Choosing moments to bound the energy of a nine-site piece of the triangular lattice in the attractive Hubbard model

The sites, with one orbital each, lie on a triangular grid:

   1       2
 3   4   5   6   7
   8       9

The 12 nearest-neighbour bonds are 3–4–5–6–7, 1–3, 1–4, 2–5, 2–6, 3–8, 4–8, 5–9 and 6–9. The Hamiltonian is H = −t Σ hᵢⱼ + U Σ nᵢ↑nᵢ↓, where hᵢⱼ = Σσ (c†ᵢσ cⱼσ + h.c.) hops along a bond. Here t = 1 and U = −6, so energies are in units of t.

E₀ is the lowest energy of this finite lattice model with nine electrons. Which of 10 families of constraints raise a lower bound on it most cheaply?

Bounds are rounded outwards (lower ones down, upper ones up), and in the table of candidates, shares between 1.5% and 2% are rounded down. Unless stated otherwise, gaps and percentages come from the printed numbers.

The one-electron levels are −2.984, −2.378, −0.377, 0 (twice), 0.622, 1.395, 1.723 and 2, so nine free electrons leave an open shell, with three in the two orbitals at 0, at a total of −11.48. With the interaction, the best determinant found gives E₀ ≤ −28.762, and a Lanczos vector of spin 1/2 over 15,876 determinants gives E₀ ≤ −29.848. Their difference, 1.086, serves as the correlation energy.

A ground state chosen with total Sᶻ = ½ makes the matrix ⟨A†B⟩ positive semidefinite for A, B in any list of operators, and has ⟨A†(Σnᵢ − 9)⟩ = ⟨A†(Sᶻ − ½)⟩ = 0, so the least ⟨H⟩ under these conditions is a lower bound. The first list has 1, cᵢσ, nᵢ, nᵢ↑nᵢ↓, cᵢ↑cᵢ↓, the spins Sᵢ and their adjoints. Averaging over the four permutations of the sites that preserve H leaves 314 unknown moments, and the bound is −35.479, which up to rounding is the free value plus U for four pairs. No state has the optimal moments found. They make site 6 empty, single and double with probabilities p₀ = 0.571, p₁ = 0.000 and p₂ = 0.429, for which Cauchy–Schwarz limits √(⟨h₂₆⟩² + ⟨h₅₆⟩² + ⟨h₆₇⟩² + ⟨h₆₉⟩²) to √(8p₁)(√p₀ + √p₂) = 0.00, yet they have √(0.738² + 0.737² + 1.508² + 0.738²) = 1.98.

At site 3 the equations of motion are
  [c₃↑, H] = −c₁↑ − c₄↑ − c₈↑ − 6n₃↓c₃↑,
  [n₃↓c₃↑, H] = −6n₃↓c₃↑ − (n₃↓c₁↑ − S⁻₃c₁↓ + c†₁↓c₃↑c₃↓) − (n₃↓c₄↑ − S⁻₃c₄↓ + c†₄↓c₃↑c₃↓) − (n₃↓c₈↑ − S⁻₃c₈↓ + c†₈↓c₃↑c₃↓).
They suggest some of these 10 candidates, each taken together with adjoints, spin-rotated images and i ↔ j:
- Hubbard operators: nᵢ↓cᵢ↑ on the 9 sites
- bond hops: c†ᵢσ cⱼσ′ on the 12 bonds
- charge-dressed electrons: nᵢcⱼ↑ on the 12 bonds
- pair-dressed holes: c†ⱼ↓cᵢ↑cᵢ↓ on the 12 bonds
- assisted hops: Σσ (nᵢ,−σ − ½)c†ᵢσ cⱼσ on the 12 bonds
- distant spin dressings: Sᶻᵢcₖ↑ + S⁻ᵢcₖ↓ on the 11 pairs i, k two bonds apart
- distant pair dressings: c†ₖ↓cᵢ↑cᵢ↓ on the 11 pairs i, k two bonds apart
- two-site density matrices: ρ ⪰ 0 on the 12 bonds
- three-site density matrices: ρ ⪰ 0 on the 17 connected triples
- stationarity conditions: ⟨[H, A†B]⟩ = 0, true of any eigenstate, for A and B of the form cᵢ↑ or nᵢ↓cᵢ↑

Each round tries every candidate left. The table gives the share of the remaining gap that it closes, and in brackets the moments that it adds. Of those that close at least 2% and a third of the round's largest share, the best per added moment is kept. A row ends when its family is kept, and too large means over 3500 moments. We stop after six rounds. Figures for sets whose bounds aren't printed use unrounded values.

candidate | round 1 | round 2 | round 3 | round 4 | round 5 | round 6
Hubbard operators | 72% (134) | 59% (86)
bond hops | 69% (676) | 57% (644) | 17% (644) | 14% (568) | 5% (540) | 1% (384)
charge-dressed electrons | 0% (460) | 14% (412) | 25% (564)
pair-dressed holes | 0% (420) | 19% (388) | 24% (564) | 42% (828)
assisted hops | 45% (600) | 19% (552) | 1.9% (544) | 0.1% (500) | 0% (456) | <0.1% (276)
distant spin dressings | 1.5% (411) | 7% (411) | 8% (514) | 5% (909) | 3% (1214) | too large
distant pair dressings | 0% (353) | 6% (353) | 18% (481) | 19% (829) | 15% (1021) | too large
two-site density matrices | 38% (48)
three-site density matrices | 71% (1796) | 54% (1748) | 47% (1704) | 47% (1460) | 40% (1232)
stationarity conditions | 0% (172) | 4% (156) | 3% (126) | 2% (126) | 1.8% (126) | 6% (74)

round | added | moments | largest block | seconds for the kept set | E₀ ≥ | gap/correlation energy
1 | two-site density matrices | 362 | 20 | 0.2 | −33.359 | 323%
2 | Hubbard operators | 448 | 20 | 0.2 | −31.272 | 131%
3 | charge-dressed electrons | 1012 | 30 | 0.8 | −30.923 | 99%
4 | pair-dressed holes | 1840 | 46 | 2.8 | −30.474 | 58%
5 | three-site density matrices | 3072 | 46 | 13 | −30.225 | 35%
6 | stationarity conditions | 3146 | 46 | 17 | −30.203 | 33%

The pair-dressed holes work together with the two-site density matrices: they raise the bound by under 0.001 in round 1, but by 0.675 in round 2. Once the Hubbard operators are in, the gain from bond hops falls from 2.000 to 0.240. Leaving one family out of the final set multiplies its gap by 1.00 (two-site density matrices), 2.1 (Hubbard operators), 1.39 (charge-dressed electrons), 1.44 (pair-dressed holes), 1.73 (three-site density matrices) and 1.06 (stationarity conditions).

Here are some uncertified moments of the optima found, beside the symmetry-averaged trial state's. Some spin correlations are left out.

moment | round 1 | round 2 | round 6 | trial state
⟨n₁⟩ | 1.130 | 1.019 | 1.119 | 1.385
⟨n₂⟩ | 1.065 | 1.037 | 1.118 | 0.989
⟨n₃⟩ | 0.791 | 0.785 | 0.604 | 0.535
⟨n₄⟩ | 0.900 | 0.906 | 0.805 | 0.695
⟨n₅⟩ | 0.926 | 0.930 | 0.821 | 0.627
⟨n₁↑n₁↓⟩ | 0.467 | 0.430 | 0.475 | 0.635
⟨n₂↑n₂↓⟩ | 0.459 | 0.449 | 0.470 | 0.347
⟨n₃↑n₃↓⟩ | 0.289 | 0.280 | 0.201 | 0.192
⟨n₄↑n₄↓⟩ | 0.353 | 0.313 | 0.265 | 0.249
⟨n₅↑n₅↓⟩ | 0.387 | 0.329 | 0.270 | 0.152
⟨h₁₃⟩ | 1.023 | 0.870 | 0.728 | 0.695
⟨h₁₄⟩ | 0.813 | 0.752 | 0.690 | 0.703
⟨h₂₅⟩ | 0.896 | 0.765 | 0.713 | 0.777
⟨h₂₆⟩ | 0.936 | 0.807 | 0.678 | 0.641
⟨h₃₄⟩ | 0.785 | 0.719 | 0.711 | 0.688
⟨S₁·S₃⟩ | – | – | −0.031 | −0.035
⟨S₁·S₄⟩ | – | – | −0.026 | −0.035
⟨S₂·S₅⟩ | – | – | −0.025 | −0.020
⟨S₂·S₆⟩ | – | – | −0.026 | −0.018

The mean occupations per one-electron orbital, each rounded on its own, are:

level | round 1 | round 2 | round 6 | trial state
−2.984 | 1.993 | 1.927 | 1.819 | 1.779
−2.378 | 1.983 | 1.869 | 1.745 | 1.715
−0.377 | 1.706 | 1.596 | 1.654 | 1.681
0.000 | 1.463 | 1.151 | 1.220 | 1.291
0.622 | 0.348 | 0.787 | 0.576 | 0.434
1.395 | 0.011 | 0.188 | 0.296 | 0.326
1.723 | 0.026 | 0.186 | 0.291 | 0.282
2.000 | 0.007 | 0.145 | 0.179 | 0.201

With the multipliers checked in interval arithmetic, the families kept give −30.203 ≤ E₀ ≤ −29.848. For other values of U, here is the bracket with the first list and Hubbard operators, and the share of it that one more family closes. Families that would need 1800 moments or more in the original model are left out.

U | −8 | −2 | 1 | 2 | 4 | 8 | 16
E₀ ≤ | −37.170 | −16.712 | −9.330 | −7.532 | −5.280 | −3.136 | −1.672
E₀ ≥ | −38.926 | −17.353 | −9.645 | −8.404 | −6.657 | −4.574 | −2.681
bond hops | 17% | 27% | 10% | 14% | 22% | 27% | 27%
charge-dressed electrons | 30% | 26% | 17% | 14% | 15% | 17% | 15%
pair-dressed holes | 29% | 26% | 13% | 9% | 7% | 7% | 5%
assisted hops | 5% | 1% | 1% | 1% | 4% | 16% | 30%
distant spin dressings | 9% | 22% | 53% | 38% | 26% | 14% | 6%
distant pair dressings | 12% | 24% | 25% | 9% | 3% | 1% | 0.1%
two-site density matrices | 17% | 6% | 1% | 1% | 3% | 8% | 11%
stationarity conditions | 2% | 1% | 1% | 0.1% | 0.2% | 0.3% | 1%